Barta's bound for the XXZ model on a 16-site fragment of the simple cubic lattice

For 16 spins 1/2, H = Σ (SᵢˣSⱼˣ + SᵢʸSⱼʸ + 2 SᵢᶻSⱼᶻ) over 26 bonds: 1–2, 1–3, 1–5, 2–4, 2–6, 3–4, 3–7, 4–8, 5–6, 5–7, 5–10, 6–8, 6–11, 7–8, 7–14, 8–15, 9–10, 9–13, 10–11, 10–14, 11–12, 11–15, 12–16, 13–14, 14–15, 15–16. Bound the lowest energy E with total Sᶻ = 0, and the step from E to the lowest energy with Sᶻ = 1.

Bounds are rounded outwards (lower ones down, upper ones up) unless marked “about”, and the stars' minima are rounded down. Errors and the step's range come from the printed bounds.

Rotating the sublattice {1,4,6,7,10,12,13,15} by π about z (Marshall) makes every exchange element −1/2, so E ≥ min Hψ/ψ for any ψ > 0 on the 12,870 configurations with 8 spins down. If a counts antiparallel bonds, ψ = 1 has Hψ/ψ = 13 − 1.5a. As a is at most 26 and averages 26×2×8×8/(16×15) = 208/15, −26 ≤ E ≤ −7.800.

Take ψ = tᵃ with t = 1.4. Exchanging an antiparallel bond's spins adds −½t^(the change in a) to the diagonal energy. The worst configuration at each a:
a | configurations | down spins of the worst | Hψ/ψ
26 | 2 | {1,4,6,7,10,12,13,15} | −13 − ½(2t⁻² + 8t⁻⁴ + 4t⁻⁵ + 12t⁻⁶) ≥ −15.721
24 | 4 | {2,3,5,8,9,11,12,14} | −11 − ½(t² + 2t⁻² + 10t⁻⁴ + 4t⁻⁵ + 7t⁻⁶) ≥ −14.629
22 | 30 | {1,4,6,7,9,12,14,15} | −9 − ½(t² + 2 + 6t⁻² + 2t⁻³ + 8t⁻⁴ + 2t⁻⁵ + t⁻⁶) ≥ −14.169
21 | 24 | {1,3,4,6,10,12,13,15} | −8 − ½(t⁵ + 2t⁻¹ + 5t⁻² + 9t⁻⁴ + t⁻⁵ + 3t⁻⁶) ≥ −14.143
20 | 146 | {1,4,6,7,10,11,12,13} | −7 − ½(t⁶ + t² + 5t⁻² + 2t⁻³ + 8t⁻⁴ + 2t⁻⁵ + t⁻⁶) ≥ −14.679
19 | 128 | {1,2,3,8,9,11,12,14} | −6 − ½(t⁵ + t² + 2t⁻¹ + 7t⁻² + 7t⁻⁴ + t⁻⁵) ≥ −13.174
18 | 548 | {1,4,6,7,9,10,11,12} | −5 − ½(t⁶ + 3t² + 3t⁻² + 2t⁻³ + 6t⁻⁴ + 2t⁻⁵ + t⁻⁶) ≥ −13.868
17 | 680 | {1,2,4,7,9,12,14,15} | −4 − ½(t⁵ + t² + t + 5 + t⁻¹ + 7t⁻² + t⁻³) ≥ −13.195
16 | 1518 | {2,3,7,8,9,12,14,15} | −3 − ½(t⁶ + 3t² + 5 + 2t⁻¹ + 4t⁻² + t⁻⁴) ≥ −14.070
15 | 1864 | {4…8,10,12,13} | −2 − ½(t⁶ + t⁵ + 2t + 5 + 6t⁻²) ≥ −13.885
14 | 2000 | {2,3,5,6,10,11,12,13} | −1 − ½(2t⁶ + 3t² + 3 + 2t⁻¹ + 3t⁻² + t⁻⁴) ≥ −14.580
13 | 2400 | {4…10,12} | −½(t⁶ + t⁵ + 3t² + 2t + 5 + t⁻²) ≥ −13.549
12 | 1556 | {2,3,5,6,9,10,11,12} | 1 − ½(3t⁶ + 3t² + 1 + 2t⁻¹ + 2t⁻² + t⁻⁴) ≥ −15.089
11 | 1032 | {1,3,4,5,9,10,11,12} | 2 − ½(t⁶ + t⁴ + 2t³ + 6t² + 1) ≥ −12.810
10 | 602 | {1,2,5,6,10,11,12,13} | 3 − ½(3t⁶ + 2t⁴ + 2t² + 2 + t⁻²) ≥ −15.352
9 | 208 | {1,2,3,5,6,9,10,11} | 4 − ½(2t⁶ + 2t⁴ + 3t² + t + 1) ≥ −11.512
8 | 124 | {1,2,5,6,9,10,11,12} | 5 − ½(4t⁶ + 2t⁴ + 2t²) ≥ −15.861
6 | 2 | {1,3,5,7,9,10,13,14} | 7 − ½(4t⁶ + 2t⁴) ≥ −11.901
4 | 2 | {1…8} | 9 − ½(4t⁶) ≥ −6.060
So E ≥ −15.861. Raising t worsens the row a = 8, and lowering it a = 26. Numerically, those values of a hold <0.001% and 67% of the true state's weight.

For comparison, a star of d bonds with Sᶻ = m has its lowest level at −Δ/4 − ½√((d+1)²/4 + (Δ² − 1)m²) if |m| ≤ (d − 1)/2, where Δ = 2 is the zz coupling. Its polarized states, at Δd/4, lie higher. H is the sum of the stars of 2, 3 and 4 bonds around {1,4,6,7,10,12,13,15}, with the minima −0.5 − ½√(1.5² + 3×0.5²), −0.5 − ½√(2² + 3×1²) and −0.5 − ½√(2.5² + 3×1.5²), so E ≥ −2×1.367 − 2×1.823 − 4×2.303 = −15.592.

The eigenvector certifies −14.47059 ≤ E ≤ −14.47058. Barta's and Rayleigh's bounds, each optimized, with parameters counted after symmetry and errors relative to that upper end:
  tᵃ (1 parameter): −15.734 (8.7%) and −13.933 (3.7%)
  a factor per bond (10 parameters, 0.1 s): −15.393 (6.4%) and −14.085 (2.7%)
  + pairs at distance 2 (21 parameters, 0.5 s): −14.833 (2.5%) and −14.254 (1.5%)
  + all pairs (32 parameters, 0.3 s): −14.685 (1.5%) and −14.340 (0.90%)
Rayleigh's best t is about 1.796, and at its unrounded value Barta's bound is about −75.7.

With 7 spins down, such functions give [−13.082, −12.352]. So by them alone the step lies between −13.082 + 14.34 = 1.258 and −12.352 + 14.685 = 2.333. That sector's eigenvector certifies [−12.51835, −12.51834], and the two eigenvectors narrow the difference to [1.95223, 1.95225].